Bottom of the lowest band, from local energies, in an orthorhombic lattice with space group Pbam

A particle in the infinite continuum has H = −∇² + V, where

V = −2.5 C₁ − 6 C₂ + 3 C₃
C₁ = cos z
C₂ = cos x cos y cos z
C₃ = sin 2x sin y

The coordinates are the phases bᵢ·r of the cell's reciprocal basis, so ∇² = ∂x² + 1.5∂y² + 2∂z², with energies in units of ħ²b₁²/2m. Reciprocal vectors G = (h, j, l) have integer entries, and |G|² = h² + 1.5j² + 2l². Bound the least energy E₀, which is measured from V's mean.

Bounds are rounded outwards (lower ones down, upper ones up). Percentages come from the printed numbers.

Term by term V ≥ −(2.5×1 + 6×1 + 3×1) = −11.5, and subdividing the cell proves V ≥ v = −8.51. To improve on E₀ ≥ −8.51, write H = (∇ + ∇S)†·(∇ + ∇S) + ε, with S real and periodic. Here ε = V + ∇²S − |∇S|² is the local energy of exp(−S). The first term is nonnegative and annihilates exp(−S), so min ε ≤ E₀ ≤ max ε (Barta).

Build S from C₁, C₂ and C₃. Each symmetrized wave C below has −∇²C = tC, so its coefficient in ∇Cᵢ·∇Cⱼ is that in CᵢCⱼ times (tᵢ + tⱼ − t)/2.

wave | t | size at most
C₁ | 2 | 1
C₂ | 4.5 | 1
C₃ | 5.5 | 1
C₄ = cos x cos y | 2.5 | 1
C₅ = cos 2x | 4 | 1
C₆ = cos 2y | 6 | 1
C₇ = sin 2x sin y cos z | 7.5 | 1
C₈ = cos 2z | 8 | 1
C₉ = sin x sin 2y cos z | 9 | 1
C₁₀ = cos 2x cos 2y | 10 | 1
C₁₁ = cos x cos y cos 2z | 10.5 | 1
C₁₂ = cos 2x cos 2z | 12 | 1
C₁₃ = cos 2y cos 2z | 14 | 1
C₁₄ = cos 4x | 16 | 1
C₁₅ = sin 3x sin 2y cos z | 17 | 1
C₁₆ = cos 2x cos 2y cos 2z | 18 | 1
C₁₇ = cos 4x cos 2y | 22 | 1

C₁² = 1/2 + (1/2) C₈, so |∇C₁|² = 1 − C₈
C₁C₂ = (1/2) C₄ + (1/2) C₁₁, so ∇C₁·∇C₂ = C₄ − C₁₁
C₁C₃ = C₇, so ∇C₁·∇C₃ = 0
C₂² = 1/8 + (1/8) C₅ + (1/8) C₆ + (1/8) C₈ + (1/8) C₁₀ + (1/8) C₁₂ + (1/8) C₁₃ + (1/8) C₁₆, so |∇C₂|² = 9/16 + (5/16) C₅ + (3/16) C₆ + (1/16) C₈ − (1/16) C₁₀ − (3/16) C₁₂ − (5/16) C₁₃ − (9/16) C₁₆
C₂C₃ = (1/4) C₉ + (1/4) C₁₅, so ∇C₂·∇C₃ = (1/8) C₉ − (7/8) C₁₅
C₃² = 1/4 − (1/4) C₆ − (1/4) C₁₄ + (1/4) C₁₇, so |∇C₃|² = 11/8 − (5/8) C₆ + (5/8) C₁₄ − (11/8) C₁₇

For S = s₁C₁ + s₂C₂ + s₃C₃, ε has mean −s₁² − 0.5625 s₂² − 1.375 s₃², and its terms include C₁ times −2.5 − 2 s₁, C₂ times −6 − 4.5 s₂ and C₃ times 3 − 5.5 s₃.

The coefficients −1.25, −4/3 and 6/11 would make ∇²S cancel V. Tuned for a term-by-term estimate, S = −0.91 C₂ + 0.5 C₃ gives
ε = −0.80955625 − 2.5 C₁ − 1.905 C₂ + 0.25 C₃ − 0.25878125 C₅ + 0.00098125 C₆ − 0.05175625 C₈ + 0.11375 C₉ + 0.05175625 C₁₀ + 0.15526875 C₁₂ + 0.25878125 C₁₃ − 0.15625 C₁₄ − 0.79625 C₁₅ + 0.46580625 C₁₆ + 0.34375 C₁₇.
The waves add up to at most 7.309 in size, so E₀ ≥ −8.12.

Tuned for the true minimum, S = −0.3 C₁ − 0.91 C₂ + 0.35 C₃ gives
ε = −0.72424375 − 1.9 C₁ − 1.905 C₂ + 1.075 C₃ − 0.546 C₄ − 0.25878125 C₅ − 0.07870625 C₆ + 0.03824375 C₈ + 0.079625 C₉ + 0.05175625 C₁₀ + 0.546 C₁₁ + 0.15526875 C₁₂ + 0.25878125 C₁₃ − 0.0765625 C₁₄ − 0.557375 C₁₅ + 0.46580625 C₁₆ + 0.1684375 C₁₇.
Subdivision proves −4.18 ≤ ε ≤ 3.9 everywhere.

Since min ε is concave in S, it can be maximized numerically, and then proved by subdivision. The listed waves join S in order of their terms' sizes in the last ε above. The shortfall is measured from the upper end of −2.917 ≤ E₀ ≤ −2.916, which Ritz's method and a Schur complement give in 574 fully symmetric functions (the ground state is positive, so it has that symmetry).

waves in S | rounded coefficients of C₁, C₂, C₃ | E₀ ≥ | relative shortfall | time
C₁, C₂ and C₃ | −0.30, −0.90, 0.34 | −4.18 | 43% | 0.1 s
+ C₄, C₁₅ | −0.75, −0.56, 0.30 | −3.72 | 28% | 0.5 s
+ C₅, C₁₁, C₁₆ | −0.77, −0.91, 0.37 | −3.45 | 18% | 2.2 s
+ C₆, C₉, C₁₂, C₁₃, C₁₇ | −0.84, −0.80, 0.38 | −3.34 | 15% | 0.5 s
+ C₇, C₈, C₁₀, C₁₄ | −0.83, −0.77, 0.39 | −3.21 | 10% | 0.6 s
+ 17 more from the previous row's ε | −1.0, −0.85, 0.46 | −3.03 | 3.9% | 1.4 s

The dual of the first row minimizes the energy over densities subject only to the uncertainty relation ⟨−∇²⟩ ≥ ⟨C₁⟩²/⟨1 − C₈⟩ and those for other mixtures of C₁, C₂ and C₃. These means are uncertified:

mean of | relaxed density | ground state
C₁ | 0.80 | 0.78
C₂ | 0.55 | 0.45
C₃ | −0.12 | −0.15
−∇² | 1.5 | 2.2

Second-order perturbation theory gives −2.5²×(1/2)/2 − 6²×(1/8)/4.5 − 3²×(1/4)/5.5 ≈ −2.972, which is provably too low, by about 1.9% of |E₀|.